Young-diagram inequalities for the SU(4) chain of linked three-pointed stars

For each n ∈ ℤ, the sites aₙ, bₙ, cₙ and dₙ have four states (colours), P swaps two sites, and

H = Σₙ [4 [P(aₙ, bₙ) + P(bₙ, cₙ) + P(bₙ, dₙ)] + P(dₙ, aₙ₊₁)].

Bound the ground-state energy per cell, e, in exact rationals.

Bounds and percentage ranges are rounded outwards (lower ends down, upper ends up). The gap and percentages come from the printed bounds.

Averaged over n, let x = ⟨P(aₙ, bₙ) + P(bₙ, dₙ)⟩/2, y = ⟨P(bₙ, cₙ)⟩ and z = ⟨P(dₙ, aₙ₊₁)⟩, so that e = 8x + 4y + z. A block here is two groups of sites, with one coupling inside each and one between them. The sum P(A) of all swaps in a group equals Σ(column − row) over the boxes of its Young diagram, which has at most four rows and is written by row lengths. The swaps across are P(A; B) = P(A ∪ B) − P(A) − P(B), and α⊗β → γ gives the diagrams of A, B and A ∪ B. A block's lowest level, averaged over its images under the lattice's symmetries, is a linear inequality on the means, and a linear program combines these.

Single bonds give x ≥ −1, y ≥ −1 and z ≥ −1, so e ≥ −8 − 4 − 1 = −13. Such blocks of three, four, five or six gain nothing in x, y and z alone.

Bring in the uncoupled p = ⟨P(aₙ, cₙ) + P(cₙ, dₙ)⟩/2 and q = ⟨P(aₙ, dₙ)⟩, which must cancel in the end:
- 2P(a₁, c₁; b₁) − P(a₁, c₁) is least for [11]⊗[1] → [111], at 2(−3 + 1) − (−1) = −3, tied with [2]⊗[1] → [21], so 2x + 2y − p ≥ −3.
- P(a₁, b₁, c₁, a₂; d₁) is least for [211]⊗[1] → [2111], at −5 + 2 = −3, so x + z + p + q ≥ −3.
- 2P(a₁, d₁; b₁) − P(a₁, d₁) is least for [11]⊗[1] → [111], at 2(−3 + 1) − (−1) = −3, tied with [2]⊗[1] → [21], so 4x − q ≥ −3.
Then e = x + (2x + 2y − p) + (x + z + p + q) + (4x − q) + 2y ≥ −1 − 3 − 3 − 3 − 2 = −12. An optimal point is x = −1, y = −1, z = 0, p = −1, q = −1.

All two-group blocks of up to six among seven consecutive sites (ordered a₁, b₁, c₁, d₁, a₂, …), with 16 unknowns, stay at −12. The uncoupled p and q were picked with hindsight, by trying subsets of the means in this program's certificate.

From above, take products of antisymmetrized blocks. A swap is −1 inside one, and between blocks its mean is the chance of equal colours. Periods of 1, 2 and 3 cells were searched.
- Single sites, repeated every cell: give colour 1 to a₁, c₁, colour 2 to b₁ and colour 3 to d₁. Then x = 0, y = 0 and z = 0, so e ≤ 0.
- Pairs, repeated every cell: antisymmetrize b₁c₁ in colours {1, 2} and d₁a₂ in colours {3, 4}. Then x = 0, y = −1 and z = −1, so e ≤ −5.
- Up to four sites, repeated every cell: antisymmetrize a₁b₁c₁d₁ in a singlet. Then x = −1, y = −1 and z = 1/4, so e ≤ −47/4 = −11.75.

Numerically, weighted clusters of 8 sites certify e ≥ −11.885 (0.8 s for the best cluster tried), and a matrix-product state of bond dimension 32 certifies e ≤ −11.858 (5 s). The gap between the rational bounds −12 and −47/4 is 0.250, about 1.7% of the best upper bound's depth below the infinite-temperature energy of 3.25. By the numerical bounds, the rational lower bound's own error is 46 to 57% of that gap.

The matrix-product state has x = −0.987, y = −0.998, z = 0.029, p = −0.980 and q = −0.961 (uncertified). Its excess over −12 is the sum of each inequality's slack times its multiplier:

inequality | slack | multiplier | product
x ≥ −1 | 0.013 | 1 | 0.013
2x + 2y − p ≥ −3 | 0.010 | 1 | 0.010
x + z + p + q ≥ −3 | 0.101 | 1 | 0.101
4x − q ≥ −3 | 0.013 | 1 | 0.013
y ≥ −1 | 0.002 | 2 | 0.004

These products, from the rounded means, add up to 0.141.